Ground-state energy in 4 dimensions of matter with the Gaussian core exp(−4r²)

Identical classical particles lie in 4 dimensions at mean density 1, with the pair energy v(r) = exp(−4r²). Bound e₀, the infimum of the energy per particle e over all periodic configurations, with any cell and any number of particles in it.

Bounds are rounded outwards (lower ones down, upper ones up). Gaps come from the printed bounds.

Write v = s + w with s ≥ 0 and ŵ ≥ 0. This Gaussian has v̂(0) = (π/4)² = 0.6169, less than v(0) = 1, so take s = v and w = 0. Poisson summation gives
e = b + ½ Σ n s(r) + ½ Σ m ŵ(k),
where n is the mean number of partners at distance r, m ≥ 0 is the Bragg intensity at |k| > 0 (1 for each reciprocal vector of a lattice), and transforms use exp(−2πik·x). Both sums are nonnegative, as in Onsager's argument, so e₀ ≥ b = [ŵ(0) − w(0)]/2 = 0.

Crystals, with the nonzero sum taken over all shells and its tail bounded:
crystal | first two r (n) | ½ Σ n s | first two k (m) | e, at most
D₄ | 1.189 (24), 1.682 (24) | 0.0420704 | 1.189 (24), 1.682 (24) | 0.04208
A₄ | 1.156 (20), 1.636 (30) | 0.04783 | 1.094 (10), 1.34 (20) | 0.04783
A₄* | 1.094 (10), 1.34 (20) | 0.04947 | 1.156 (20), 1.636 (30) | 0.04947
ℤ⁴ | 1 (8), 1.414 (24) | 0.07739 | 1 (8), 1.414 (24) | 0.07739

The sums can't both be small. For any radial Schwartz function g, Σ n g(r) − Σ m ĝ(k) = ĝ(0) − g(0), so g ≤ s and ĝ ≥ −ŵ give Cohn and Kumar's bound e₀ ≥ b + [ĝ(0) − g(0)]/2. One shell, the same in r and k, satisfies this identity for every cubic in x = πr² times e⁻ˣ if x² − 6x + 6 = 0 and n = m = eˣ/(x − 1). The larger root is x = 4.732, so r = 1.2273 and n = 30.42. A cubic can thus gain at most (30.42/2)(0.002417 + 0), which rounds up to 0.0368. With x = πr² and y = πk², the transform takes x, x², x³ times e⁻ˣ to 2 − y, 6 − 6y + y², 24 − 36y + 12y² − y³ times e⁻ʸ. So
g = (0.148 + 0.0269x + 0.0213x² − 0.00451x³) e⁻ˣ has
ĝ = (0.22136 + 0.00766y − 0.03282y² + 0.00451y³) e⁻ʸ.
Interval arithmetic proves both inequalities for this pair, which gains 0.03668: e₀ ≥ 0.0366.

Optimized polynomials, verified in the same way. Gaps are relative to the upper bound. The shells (uncertified) are the first with a weight over 0.001 in the relaxed optimum, the cheapest n, m ≥ 0 that obey Poisson's formula to that degree. No configuration need have them.
degree | r (n) | k (m) | lower bound | gap | seconds
3 | 1.227 (30.4) | 1.227 (30.4) | 0.03676 | 13% | 0.05
7 | 1.206 (26.9), 1.938 (101) | 1.207 (26.9), 1.938 (101) | 0.03979 | 5.4% | 0.07
11 | 1.204 (26.5), 1.904 (83.1) | 1.204 (26.5), 1.904 (83.1) | 0.04007 | 4.8% | 0.09
19 | 1.204 (26.4), 1.891 (76.1) | 1.204 (26.4), 1.891 (76.1) | 0.04016 | 4.6% | 0.1
31 | 1.204 (26.4), 1.89 (75.7) | 1.204 (26.4), 1.89 (75.7) | 0.04016 | 4.6% | 0.2
So 0.04016 ≤ e₀ ≤ 0.04208.

On the D₄ crystal, the slack n (s − g)/2 or m (ŵ + ĝ)/2 of the last g is shared as 5.3% at r = 1.189, 41.0% at r = 1.682, 6.8% at r = 2.06, 3.6% at k = 1.189, 36.0% at k = 1.682, 6.5% at k = 2.06 and 0.8% farther out.

With the g of degree 31, Σ n (s − g) is at most twice the gap of 0.00192 in any configuration at least as good as the best crystal here. For r ≤ 0.95, s − g ≥ 0.0086, so a particle averages at most 0.45 partners there, where an ideal gas has 4.0.